Bounding an observable with 2-RDM conditions: 6 electrons in 5 orbitals of the singlet [CH]ON

The singlet CH₃NO (SMILES [CH]ON). Bond lengths in Å: O–N 1.54; N–H6 1.01. We keep 6 electrons in 5 localized RHF/6-31G* orbitals, and freeze the other 18. Filled in the mean field: 1 = σ(N–H6), 2 = σ(O–N), 3 = sp(N). Empty: 4 = σ*(O–N), 5 = σ*(N–H6).

H = Σ h_pq E_pq + ½ Σ (pq|rs)(E_pq E_rs − δ_qr E_ps), where E_pq = a_p†a_q + b_p†b_q, and a and b annihilate up and down electrons. Our bounds are for this finite model, defined by these rounded integrals, with h_pq = h_qp, (pq|rs) = (qp|rs) = (rs|pq) and all others zero. Repulsion integrals under 10 were replaced by their mean field. All energies are in millihartree.
h11 = −3516, h22 = −3234, h33 = −3208, h44 = −2705, h55 = −2367, h12 = −136, h13 = −178, h14 = 70, h15 = −485, h23 = −134, h24 = 400, h25 = −7, h34 = 44, h35 = −19, h45 = −4
(11|11) = 785, (11|22) = 423, (11|33) = 532, (11|44) = 480, (11|55) = 683, (22|22) = 708, (22|33) = 455, (22|44) = 642, (22|55) = 390, (33|33) = 746, (33|44) = 522, (33|55) = 497, (44|44) = 650, (44|55) = 442, (55|55) = 661
(12|12) = 18, (13|13) = 36, (14|14) = 30, (15|15) = 169, (23|23) = 22, (24|24) = 195, (25|25) = 12, (34|34) = 40, (35|35) = 31, (45|45) = 22
(11|13) = 13, (11|15) = 58, (11|24) = −122, (11|25) = 22, (11|34) = 18, (11|35) = 33, (22|12) = 30, (22|14) = −35, (22|15) = 88, (22|23) = 21, (22|24) = 69, (22|34) = −40, (22|35) = −15, (22|45) = −13, (33|13) = 41, (33|15) = 137, (33|23) = 21, (33|24) = −137, (33|25) = −12, (33|34) = −10, (33|45) = 28, (44|12) = 22, (44|14) = −23, (44|15) = 119, (44|23) = 15, (44|34) = −27, (44|35) = −10, (55|24) = −110, (55|25) = 19, (55|34) = 10, (55|35) = 26
(12|14) = −22, (12|15) = 14, (12|45) = −15, (13|15) = 16, (13|35) = 24, (14|25) = −13, (14|34) = 13, (14|45) = 22, (15|24) = −52, (15|35) = −10, (23|24) = −11, (23|34) = −27, (24|45) = −12, (25|45) = −14

We want two-sided bounds on A = s4, the probability that σ*(O–N) is singly occupied, in the lowest singlet. Which conditions matter for it? The variational 2-RDM (two-electron reduced density matrix) lower bound, or bootstrap, is a semidefinite program. Its unknowns are the one- and two-body moments (expectation values), and it minimizes ⟨H⟩ under conditions that the true state meets. The moments that it finds, the minimizer, need not be those of any state. They can be taken real, and averaged over spin rotations. We start with the sum rules ⟨N⟩ = 6, ⟨E_pq N⟩ = 6⟨E_pq⟩ and ⟨S²⟩ = 0, and with ⟨O†O⟩ ≥ 0 for every O that removes two electrons (the P condition), adds two (Q) or moves one (G). To bound A, we minimize ⟨A⟩ or ⟨−A⟩ instead, with the ceiling ⟨H⟩ ≤ −12236.08, which is just above the energy of CI in the configurations 22200, 20220, 02202, 11211, 22020, 12102, 22002, 21120, 21210, 00222, 02220 and 11220. We build several such CI states with the help of the exact eigenvector, and pick one with a small error. At each step we try further conditions, going on to larger ones, up to a limit, if none gains much. We shortlist them by their results, and from that list keep the cheapest that narrows the range at least nine tenths as much as the best. Tables also give the gain in the energy bound.

For orbital 1, say, α1 = a1†a1, β1 = b1†b1, α1′ = 1 − α1, n1 = E11, m1 = 2 − n1, S1 is its spin, and z1, s1 and d1 project on zero, single and double occupation. A configuration lists the number of electrons in each orbital. We compare with a trial state, here the lowest singlet eigenvector, at −12236.504. Its main configurations, with their weights rounded down, are 22200 97.0%, 20220 1.7%, 02202 0.74%, 11211 0.17%, 22020 0.09%, 12102 0.04%. Numbers are computed in floating point unless they are called proved. Proved bounds are rounded outwards. Unproved energies and gains can be off by 1 in their last digit, as we round them so that they add up. Working uses the printed numbers, an expectation value given without working uses the unrounded moments, and a 0 may be a small number rounded.

The trial state has ⟨A⟩ = 0.00203. Adding λA to H, made Hermitian, would change its energy by λ⟨A⟩ − ½χλ² to second order, with χ = 0.00277 per hartree. So actual states with a small extra energy g can shift ⟨A⟩ by about √(2χg). P, Q and G bound the energy by −12238.628, which is g = 2.548 below the ceiling, and that suggests a range of ±0.00376. Diagonalizing H + λA for all λ shows that actual singlet states within that g shift it by −0.00199 and +0.00831 at most.

Step 1. The range is 0.00000 to 0.01289, a width of 0.01289. We always look at the end that is further from the trial state's value. Here that is the upper end, the minimizer of ⟨−A⟩. We show a few of the moments, rounded, in units of 10⁻⁴. We mostly pick ones that differ a lot from the trial state's, or that A or a test below depends on.
moment | meaning | trial state | minimizer
d5 | σ*(N–H6) doubly occupied | 85 | 100
m3 | holes in sp(N) | 35 | 132
s4 | σ*(O–N) singly occupied | 20 | 129
S2·S5 | spin correlation of σ(O–N) and σ*(N–H6) | 4 | 15
S3·S4 | spin correlation of sp(N) and σ*(O–N) | 0 | −58
E43 | an electron from sp(N) to σ*(O–N) | −70 | −393
E51E42 | electrons from σ(N–H6) to σ*(N–H6) and from σ(O–N) to σ*(O–N) | 720 | 953
Against the trial state, the minimizer changes the terms of H that move no electrons by +9.92. Among the others, it saves most on moving two electrons from σ(N–H6) and σ(O–N) to σ*(O–N) and σ*(N–H6) (−2.89), then a pair from σ(N–H6) to σ*(N–H6) (−1.55), then an electron from σ(O–N) to σ*(O–N) (−1.27).
With K = n4 + n5 electrons excited, ⟨K(K − 1)⟩/⟨K⟩ would be 1 for double excitations alone. It is 1.02 in the trial state and 1.21 in the minimizer, whose excitations come in larger bunches.

In the first two steps we search separately for broken equations ⟨[H, E_pq]⟩ = 0, and may reserve a numbered test for one of them, even if other kinds of test promise more. To find the other numbered tests, we scan thousands of simple inequalities at the minimizer, and pick a few that it breaks, favouring short ones with a large estimated gain.

(1) An eigenstate's energy doesn't change to first order when sp(N) is rotated into σ*(O–N), so ⟨[H, E43]⟩ = 0. We write out the commutator's largest terms, with the moments as plain numbers, and add the others last.
⟨[H, E43]⟩ = ⟨462 E43 + 164 E42E43 + 11 E42² + 69 m2 + 163 E41 − 34.5 m2n4 + 77 E42 + …⟩ = 462(−0.0393) + 164(0.0289) + 11(−0.2664) + 69(0.0415) + 163(0.0173) − 34.5(0.0806) + 77(−0.0298) + 2.68 ≈ −13.06, which is impossible.

(2) The spin of σ*(N–H6) can't pair fully with σ(N–H6) and σ*(O–N) at once. They have spin j ≤ 1, and its product with a spin ½ is at least −(j + 1)/2. So S5·(S1 + S4) ≥ −s5.
⟨s5 + S1·S5 + S4·S5⟩ = 21 + (−14) + (−24) = −17, which is impossible. The trial state gives 0.4.

(3) The spin of σ(O–N) can couple to σ*(N–H6) only while that holds one electron, and S2·S5 is −¾ in a singlet and ¼ in a triplet. So S2·S5 ≤ ¼ s5.
⟨¼ s5 − S2·S5⟩ = ¼(21) − 15 = −9.75, which is impossible. The trial state gives 0.3.

Erdahl's T1 condition is ⟨O†O + OO†⟩ ≥ 0 for any sum O of products of three annihilators. The three-body terms cancel. T2 is like T1, but for products of a creator followed by two annihilators. Braces limit O to some orbitals. Three sets in braces give the orbitals for each of O's three factors. The Brillouin conditions are ⟨[H, E_pq]⟩ = 0, which holds in any eigenstate.
A condition's cost is its number of Lagrange multipliers: one for an equation or inequality, and r(r + 1)/2 for each spin block with r rows, which makes 1000 for P, Q and G.
To search for good orbitals for a type of condition, we estimate the gains of many choices for the end that we look at, solve with up to three of the most promising, and list the best for that end. Other candidates may just take the orbitals of a numbered test. In all we solve with 13 conditions, and list 9.
condition | cost | energy gain | least ⟨A⟩ | greatest ⟨A⟩ | width
(2) alone | 1 | 0.051 | 0.00000 | 0.01187 | 0.01187
(3) alone | 1 | 0.031 | 0.00000 | 0.01223 | 0.01223
(1) alone | 1 | 0.000 | 0.00000 | 0.01277 | 0.01277
T1 on {1,2} | 3 | 0.000 | 0.00000 | 0.01289 | 0.01289
Brillouin conditions | 10 | 0.000 | 0.00011 | 0.01262 | 0.01251
(3) for every choice of orbitals | 20 | 0.067 | 0.00000 | 0.01220 | 0.01220
(2) for every choice of orbitals | 30 | 0.053 | 0.00000 | 0.01187 | 0.01187
T2 on {4,5}†{5}{1,2} | 46 | 0.235 | 0.00000 | 0.01132 | 0.01132
T1 on {5}{1,2,3}{1,3,5} | 72 | 0.277 | 0.00000 | 0.01069 | 0.01069
The Brillouin conditions close 0% of the energy gap, and 3% of the range. We keep T1 on {5}{1,2,3}{1,3,5}.

Step 2. We look at the upper end, the minimizer of ⟨−A⟩. The unit is now 10⁻⁵.
moment | meaning | trial state | minimizer
s4 | σ*(O–N) singly occupied | 203 | 1069
m2n4 | holes in σ(O–N) times electrons in σ*(O–N) | 7362 | 7984
n4n5 | electrons in σ*(O–N) times electrons in σ*(N–H6) | 264 | 1435
S3·S4 | spin correlation of sp(N) and σ*(O–N) | −2 | −457
E51E42 | electrons from σ(N–H6) to σ*(N–H6) and from σ(O–N) to σ*(O–N) | 7198 | 9425
⟨K(K − 1)⟩/⟨K⟩ is 1.20, against 1.02 in the trial state.

(4) An odd number of electrons in σ(N–H6), σ*(O–N) and σ*(N–H6) leaves a net spin. With Y = m1 + n4 − n5 − 1 and T = S1 + S4 + S5, Y + 2Tz is odd, so its square is at least 1, and averaging over rotations gives 3Y² + 4T² ≥ 3.
⟨Y²⟩ = ⟨1 − m1 − n4 + 3 n5 + 2 z1 + 2 d4 + 2 d5 + 2 m1n4 − 2 m1n5 − 2 n4n5⟩ = 100000 − 2094 − 5154 + 3(2239) + 2(868) + 2(2043) + 2(941) + 2(1160) − 2(3832) − 2(1435) = 98959
⟨T²⟩ = ⟨¾ s1 + ¾ s4 + ¾ s5 + 2 S1·S4 + 2 S1·S5 + 2 S4·S5⟩ = ¾(358) + ¾(1069) + ¾(357) + 2(50) + 2(−129) + 2(−237) = 706
⟨3Y² + 4T² − 3⟩ = 3(98959) + 4(706) − 300000 = −299, which is impossible. The trial state gives 1933.

(5) This tests the amplitude for moving a pair from sp(N) to σ*(O–N) with the T1 operators u = a2a4b4, v = b1a4a5 and w = a2a3b3, writing (u,v) for ⟨u†v + vu†⟩.
(u,u) = ⟨α2α4β4 + α2′α4′β4′⟩ = ⟨½ m2 + d4 − ½ m2n4⟩ = ½(4125) + 2043 − ½(7984) = 113.5
(v,v) = ⟨β1α4α5 + β1′α4′α5′⟩ = ⟨½ m1 − ¼ m1n4 − ¼ m1n5 + ¼ n4n5 − ⅓ S1·S4 − ⅓ S1·S5 + ⅓ S4·S5⟩ = ½(2094) − ¼(1160) − ¼(3832) + ¼(1435) − ⅓(50) − ⅓(−129) + ⅓(−237) ≈ 105
(w,w) = ⟨α2α3β3 + α2′α3′β3′⟩ = ⟨1 − ½ m2 − m3 + z3 + ½ m2m3⟩ = 100000 − ½(4125) − 1174 + 205 + ½(320) = 97128.5
(u,v) = ⟨−a5†b1†b4a2⟩ = ⟨−⅙ E12E54 − ⅓ E52E14⟩ = −⅙(152) − ⅓(171) ≈ −82
(u,w) = ⟨a4†b4†b3a3⟩ = ⟨½ E43²⟩ = ½(−7130) = −3565
(v,w) = 0
For O = 20u + 11v + w, (O,O) = 400(113.5) + 121(105) + 97128.5 + 440(−82) + 40(−3565) + 22(0) = −23446.5, which is impossible. The trial state gives 27126.

T2′ extends T2 by letting each of its two squares add its own single annihilators, on any of the same orbitals, to O. Doublet or quartet limits O to that spin. We can ask that a few orbitals have a positive reduced density matrix, with only the electron numbers and spins that the other orbitals can complete. Its higher moments are new unknowns, shared with any other condition on those orbitals.
We solve with 21 conditions, and list 10. From a long list like this one we also drop some at random, but never the best of all for that end.
condition | cost | energy gain | least ⟨A⟩ | greatest ⟨A⟩ | width
(5) with any coefficients | 6 | 0.038 | 0.00000 | 0.01046 | 0.01046
Brillouin conditions | 10 | 0.002 | 0.00011 | 0.01035 | 0.01024
(4) for every choice of orbitals | 30 | 0.000 | 0.00000 | 0.01067 | 0.01067
quartet T2 on {1,2}†{1,4,5}{2,4,5} | 78 | 0.568 | 0.00000 | 0.00982 | 0.00982
density matrix of {1,4,5} | 91 | 0.446 | 0.00000 | 0.01007 | 0.01007
density matrix of {1,3,5} | 91 | 0.227 | 0.00000 | 0.00957 | 0.00957
T1 on {1,4}{1,5}{1,2,5} | 101 | 0.152 | 0.00000 | 0.01030 | 0.01030
T1 on {2,4}{1,2,3}{1,3,4} | 181 | 0.214 | 0.00000 | 0.00910 | 0.00910
T2′ on {1,4,5}†{2,4}{2,4} | 216 | 0.160 | 0.00000 | 0.00992 | 0.00992
T1 on {1,2,3,4} | 220 | 0.215 | 0.00000 | 0.00909 | 0.00909
We keep T1 on {2,4}{1,2,3}{1,3,4}.

Step 3. We look at the upper end, the minimizer of ⟨−A⟩. The unit is now 10⁻⁴.
moment | meaning | trial state | minimizer
m3 | holes in sp(N) | 35 | 108
s4 | σ*(O–N) singly occupied | 20 | 91
S3·S4 | spin correlation of sp(N) and σ*(O–N) | 0 | −42
E21E54 | electrons from σ(N–H6) to σ(O–N) and from σ*(O–N) to σ*(N–H6) | 158 | 243
E51E42 | electrons from σ(N–H6) to σ*(N–H6) and from σ(O–N) to σ*(O–N) | 720 | 922
⟨K(K − 1)⟩/⟨K⟩ is 1.18, against 1.02 in the trial state.

(6) This tests the amplitude for moving two electrons from σ(N–H6) and σ*(O–N) to σ(O–N) and σ*(N–H6) with the T1 operators u = a1b2a5, v = b1a2a5 and w = a1b1a4.
(u,u) = ⟨α1β2α5 + α1′β2′α5′⟩ = ⟨½ n5 + ¼ m1m2 − ¼ m1n5 − ¼ m2n5 − ⅓ S1·S2 + ⅓ S1·S5 − ⅓ S2·S5⟩ = 7
(v,v) = ⟨β1α2α5 + β1′α2′α5′⟩ = ⟨½ n5 + ¼ m1m2 − ¼ m1n5 − ¼ m2n5 − ⅓ S1·S2 − ⅓ S1·S5 + ⅓ S2·S5⟩ = 20
(w,w) = ⟨α1β1α4 + α1′β1′α4′⟩ = ⟨½ n4 + z1 − ½ m1n4⟩ = 281
(u,v) = ⟨−a1†b2†b1a2⟩ = ⟨⅔ S1·S2⟩ = −7
(u,w) = ⟨a5†b2†b1a4⟩ = ⟨⅓ E21E54 + ⅙ E51E24⟩ = 47
(v,w) = ⟨−a2†a5†a4a1⟩ = ⟨−⅙ E21E54 + ⅙ E51E24⟩ = −75
For O = 5u − 4v − 2w, (O,O) = 25(7) + 16(20) + 4(281) − 40(−7) − 20(47) + 16(−75) = −241, which is impossible. The trial state gives 464.

(7) This tests the amplitude for moving two electrons from σ(N–H6) and σ*(O–N) to σ(O–N) and σ*(N–H6) with the T2 operators u = b2†a2a4, v = b3†a3a4 and w = b1†a2a5.
(u,u) = ⟨α2β2′α4 + α2′β2α4′⟩ = ⟨½ m2 − z2 + ⅔ S2·S4⟩ = ½(405) − 183 + ⅔(−16) ≈ 8.8
(v,v) = ⟨α3β3′α4 + α3′β3α4′⟩ = ⟨½ m3 − z3 + ⅔ S3·S4⟩ = ½(108) − 18 + ⅔(−42) = 8
(w,w) = ⟨β1′α2α5 + β1α2′α5′⟩ = ⟨½ m2 − ¼ m1m2 + ¼ m1n5 − ¼ m2n5 + ⅓ S1·S2 + ⅓ S1·S5 + ⅓ S2·S5⟩ = ½(405) − ¼(85) + ¼(378) − ¼(95) + ⅓(−11) + ⅓(−13) + ⅓(6) = 246
(u,v) = ⟨−a2†b3†b2a3⟩ = ⟨⅔ S2·S3⟩ = ⅔(−9) = −6
(u,w) = ⟨−a5†b2†b1a4⟩ = ⟨−⅓ E21E54 − ⅙ E51E24⟩ = −⅓(243) − ⅙(−206) ≈ −47
(v,w) = 0
For O = 6u + 4v + w, (O,O) = 36(8.8) + 16(8) + 246 + 48(−6) + 12(−47) + 8(0) ≈ −161, which is impossible. The trial state gives 110.

We solve with 24 conditions, and list 10.
condition | cost | energy gain | least ⟨A⟩ | greatest ⟨A⟩ | width
(7) alone | 1 | 0.103 | 0.00000 | 0.00874 | 0.00874
(7) with any coefficients | 6 | 0.132 | 0.00000 | 0.00874 | 0.00874
(6) with any coefficients | 6 | 0.080 | 0.00000 | 0.00899 | 0.00899
Brillouin conditions | 10 | 0.004 | 0.00012 | 0.00875 | 0.00863
(6) for every choice of orbitals | 120 | 0.211 | 0.00000 | 0.00897 | 0.00897
T2 on {1,4,5}†{5}{1,2,5} | 141 | 0.254 | 0.00000 | 0.00815 | 0.00815
T1 on {1,2,4,5} | 220 | 0.497 | 0.00000 | 0.00827 | 0.00827
density matrices of {1,3,4}, {1,3,5} and {1,4,5} | 273 | 0.738 | 0.00000 | 0.00680 | 0.00680
T2′ on {2,4}†{1,5}{2,4} | 336 | 0.667 | 0.00034 | 0.00809 | 0.00775
T2 on {1,2,4,5}†{5}{1,2,4} | 378 | 0.731 | 0.00000 | 0.00754 | 0.00754
We keep the density matrices of {1,3,4}, {1,3,5} and {1,4,5}.

Step 4. We look at the upper end, the minimizer of ⟨−A⟩.
moment | meaning | trial state | minimizer
m3 | holes in sp(N) | 35 | 78
s4 | σ*(O–N) singly occupied | 20 | 68
S3·S4 | spin correlation of sp(N) and σ*(O–N) | 0 | −24
E21E54 | electrons from σ(N–H6) to σ(O–N) and from σ*(O–N) to σ*(N–H6) | 158 | 228
E51E42 | electrons from σ(N–H6) to σ*(N–H6) and from σ(O–N) to σ*(O–N) | 720 | 925

(8) This tests the amplitude for moving two electrons from σ(N–H6) and σ*(O–N) to σ(O–N) and σ*(N–H6) with the T1 operators u = a2a4b5, v = a2b4a5 and w = a1a4b4.
(u,u) = ⟨α2α4β5 + α2′α4′β5′⟩ = ⟨½ m2 − ¼ m2n4 − ¼ m2n5 + ¼ n4n5 + ⅓ S2·S4 − ⅓ S2·S5 − ⅓ S4·S5⟩ = 5
(v,v) = ⟨α2β4α5 + α2′β4′α5′⟩ = ⟨½ m2 − ¼ m2n4 − ¼ m2n5 + ¼ n4n5 − ⅓ S2·S4 + ⅓ S2·S5 − ⅓ S4·S5⟩ = 20
(w,w) = ⟨α1α4β4 + α1′α4′β4′⟩ = ⟨½ m1 + d4 − ½ m1n4⟩ = 263
(u,v) = ⟨−a4†b5†b4a5⟩ = ⟨⅔ S4·S5⟩ = −6
(u,w) = ⟨a2†b5†b4a1⟩ = ⟨⅓ E21E54 + ⅙ E51E24⟩ = 42
(v,w) = ⟨−a2†a5†a4a1⟩ = ⟨−⅙ E21E54 + ⅙ E51E24⟩ = −72
For O = 3u − 2v − w, (O,O) = 9(5) + 4(20) + 263 − 12(−6) − 6(42) + 4(−72) = −80, which is impossible. The trial state gives 49.

(9) This tests the amplitude for moving two electrons from σ(N–H6) and σ*(O–N) to σ(O–N) and σ*(N–H6) with the T2 operators u = E45a1, v = E21a1 and w = E54a1.
(u,u) = ⟨n5 + ½ m1n4 − ½ m1n5 − ½ n4n5 − 2 S4·S5⟩ = 208 + ½(86) − ½(364) − ½(81) − 2(−10) = 48.5
(v,v) = ⟨½ m2 + z1 − ½ m1m2⟩ = ½(400) + 84 − ½(64) = 252
(w,w) = ⟨n4 − ½ m1n4 + ½ m1n5 − ½ n4n5 − 2 S4·S5⟩ = 475 − ½(86) + ½(364) − ½(81) − 2(−10) = 593.5
(u,v) = ⟨½ E21E54⟩ = ½(228) = 114
(u,w) = ⟨E54²⟩ = 54
(v,w) = ⟨½ E12E54⟩ = ½(17) = 8.5
For O = 11u − 5v − w, (O,O) = 121(48.5) + 25(252) + 593.5 − 110(114) − 22(54) + 10(8.5) = −881, which is impossible. The trial state gives 2612.

We solve with 24 conditions, and list 10.
condition | cost | energy gain | least ⟨A⟩ | greatest ⟨A⟩ | width
(8) alone | 1 | 0.131 | 0.00000 | 0.00666 | 0.00666
(9) with any coefficients | 6 | 0.083 | 0.00000 | 0.00674 | 0.00674
Brillouin conditions | 10 | 0.009 | 0.00019 | 0.00635 | 0.00616
(8) for every choice of orbitals | 120 | 0.134 | 0.00000 | 0.00666 | 0.00666
(9) for every choice of orbitals | 120 | 0.064 | 0.00000 | 0.00674 | 0.00674
doublet T1 on {4,5}{1,4,5}{2,3,4,5} | 253 | 0.344 | 0.00029 | 0.00607 | 0.00578
T1 on {2,4,5}{2,4,5}{1,3,4,5} | 379 | 0.375 | 0.00031 | 0.00601 | 0.00570
T2′ on {1,2,5}†{2,4,5}{2,4,5} | 675 | 0.407 | 0.00029 | 0.00593 | 0.00564
all of T1 | 875 | 0.632 | 0.00049 | 0.00509 | 0.00460
T2′ on {1,2,3,4}†{2,4}{1,2,5} | 1695 | 0.601 | 0.00061 | 0.00534 | 0.00473
We keep all of T1.

For comparison, we add whole conditions to P, Q and G in place of ours.
condition | cost | energy gap | width | width with the Brillouin conditions too
all of T1 | 875 | 0.514 | 0.00579 | 0.00530
all of T2′ | 10455 | 0.012 | 0.00341 | 0.00303

For the conditions that we kept, the Lagrange multipliers write A and −A as constants plus terms with nonnegative expectation values (sum-of-squares certificates, too long to print). Rounding them and the trial state, checking in exact arithmetic and rounding the result outwards proves 0.00049 ≤ ⟨A⟩ ≤ 0.00510.